Ground state of a quantum tree with seven Dirichlet ends

The wires are AB, AD, BE, CF, DG, EH, BO, CO, DO, EO, FO, GO of length 1; AC, GI, FO of length 3. On each, the Hamiltonian is −d²/dx². At an end marked O, ψ = 0. At the vertices A to I, ψ is continuous and its outgoing slopes add up to zero. Bound the lowest level λ₁.

Bounds are rounded outwards (lower ones down, upper ones up), and the tabulated energies are rounded up. Gaps come from the printed bounds.

The total length is 21, and cutting EH or GI would isolate a part from O, so rearrangement onto an interval with one free end gives λ₁ ≥ π²/1764 ≥ 0.00559.

The torsion function w solves −w″ = 1. Its vertex values, named after the vertices, obey Σ(own − neighbour's)/ℓ = Σℓ/2, summed over a vertex's wires, of lengths ℓ:

14A − 6B − 2C − 6D = 15
−2A + 6B − 2E = 3
−2A + 14C − 6F = 15
−2A + 6D − 2G = 3
−2B + 6E − 2H = 3
−6C + 14F = 15
−6D + 14G − 2I = 15
−2E + 2H = 1
−2G + 2I = 9

So (A, B, C, D, E, F, G, H, I) = (2210, 1474, 1493, 1710, 1327, 1272, 2035, 1622, 4690)/590.

wire | ℓ | w, with x from the first end | maximum | ∫w | ∫w²
AB | 1 | 221/59 − 441x/590 − x²/2 | 3.746 at A | 3.20537 | 10.41
AC | 3 | 221/59 + 323x/295 − x²/2 | 4.345 at x = 323/295 | 11.66441 | 46.06
AD | 1 | 221/59 − 41x/118 − x²/2 | 3.746 at A | 3.40537 | 11.66
BE | 1 | 737/295 + 74x/295 − x²/2 | 2.530 at x = 74/295 | 2.45706 | 6.04
CF | 1 | 1493/590 + 37x/295 − x²/2 | 2.538 at x = 37/295 | 2.42655 | 5.90
DG | 1 | 171/59 + 62x/59 − x²/2 | 3.449 at G | 3.25706 | 10.64
EH | 1 | 1327/590 + x − x²/2 | 2.749 at H | 2.58249 | 6.69
GI | 3 | 407/118 + 3x − x²/2 | 7.9492 at I | 19.34746 | 130.17
BO | 1 | 737/295 − 1179x/590 − x²/2 | 2.498 at B | 1.33249 | 2.30
CO | 1 | 1493/590 − 599x/295 − x²/2 | 2.531 at C | 1.34859 | 2.35
DO | 1 | 171/59 − 283x/118 − x²/2 | 2.898 at D | 1.53249 | 3.05
EO | 1 | 1327/590 − 516x/295 − x²/2 | 2.249 at E | 1.20791 | 1.88
FO | 3 | 636/295 + 461x/590 − x²/2 | 2.461 at x = 461/590 | 5.48390 | 11.52
FO | 1 | 636/295 − 977x/590 − x²/2 | 2.156 at F | 1.16130 | 1.74
GO | 1 | 407/118 − 174x/59 − x²/2 | 3.449 at G | 1.80791 | 4.26

For a positive function, the least value of −w″/w is a lower bound (Barta), so λ₁ ≥ 1/max w ≥ 0.1257. As a trial state, w gives λ₁ ≤ ∫w/∫w² ≈ 62.220/254.67, at most 0.2444.

A bound on λ₂ comes from the trace of the Green function. Between vertices it is the inverse R of the conductance matrix, and 295R has the lower triangle

A: 200
B: 80 150
C: 35 14 161
D: 80 32 14 150
E: 40 75 7 16 185
F: 15 6 69 6 3 156
G: 40 16 7 75 8 3 185
H: 40 75 7 16 185 3 8 480
I: 40 16 7 75 8 3 185 8 1070

Setting ψ = 0 at all vertices lowers no level, and reduces Σ1/λₙ by T = Σℓ(Rᵤᵤ + Rᵤᵥ + Rᵥᵥ)/3 = (430 + 1188 + 430 + 410 + 386 + 410 + 850 + 4320 + 150 + 161 + 150 + 185 + 468 + 156 + 185)/885 = 3293/295. It leaves the lowest levels π²/9 and π²/9. So 1/λ₁ ≤ T + 9/π², or λ₁ ≥ 0.08281, and 1/λ₂ ≤ T + 18/π² − 1/0.2444, or λ₂ ≥ 0.112. That fails to clear 0.2444.

Grounding one more vertex (ψ = 0 there) gives a lowest level of at most λ₂. The new torsion function peaks at 36/5 for A, 7.683 for B, 7.839 for C, 13/2 for D, 7.852 for E, 7.908 for F, 9/2 for G, 7.903 for H and 4.141 for I. With I grounded it has A = 369/107, B = 1273/535, C = 1326/535, D = 501/214, E = 2343/1070, F = 2283/1070, G = 222/107, H = 1439/535 and peaks on AC, so Barta gives λ₂ ≥ 0.241.

With more digits, the energy of w is 62.2203/254.674 ≈ 0.24431, and its variance is 21/254.674 − 0.24431² ≈ 0.02277. Temple's inequality needs λ₂ above that energy, so 0.241 is of no use with w. Each further step solves −v″ = w and replaces w by v. The table gives its energy and variance, and Temple's bound both with λ₂ ≥ 0.241 and with λ₂ ≥ 0.371, which an exact count of levels proves.

step | upper | variance | lower, with 0.241 | with 0.371 | smaller gap/upper | time so far
1 | 0.2444 | 0.02277 | no bound | 0.0645 | 74% | <1 ms
2 | 0.1962 | 0.00326 | 0.1234 | 0.1775 | 9.5% | 2 ms
3 | 0.1833 | 0.000791 | 0.1695 | 0.1790 | 2.3% | 5 ms
4 | 0.18009 | 0.0001864 | 0.17702 | 0.17911 | 0.54% | 7 ms

With the bound on λ₂ at 2.06 times the last energy, this converges slowly. On a wire of length ℓ, a solution of energy k² is fixed by its end values, which allows an exact count. The number of levels below k² is Σ⌊kℓ/π⌋ plus the number of negative Gaussian pivots of the vertex matrix with diagonal Σ cot kℓ and off-diagonals −1/sin kℓ.

Here every kℓ is below π, so only the pivots count.

k | pivots, A to I | count
0.4232 | 4.75, 5.41, 4.47, 5.03, 5.48, 3.39, 3.55, 1.13, 0.00010 | 0
0.4233 | 4.75, 5.41, 4.47, 5.03, 5.48, 3.39, 3.54, 1.13, −0.00030 | 1

The count alone gives 0.179098 ≤ λ₁ ≤ 0.179183. The iteration's best lower bound is sharper, so in all 0.17911 ≤ λ₁ ≤ 0.179183.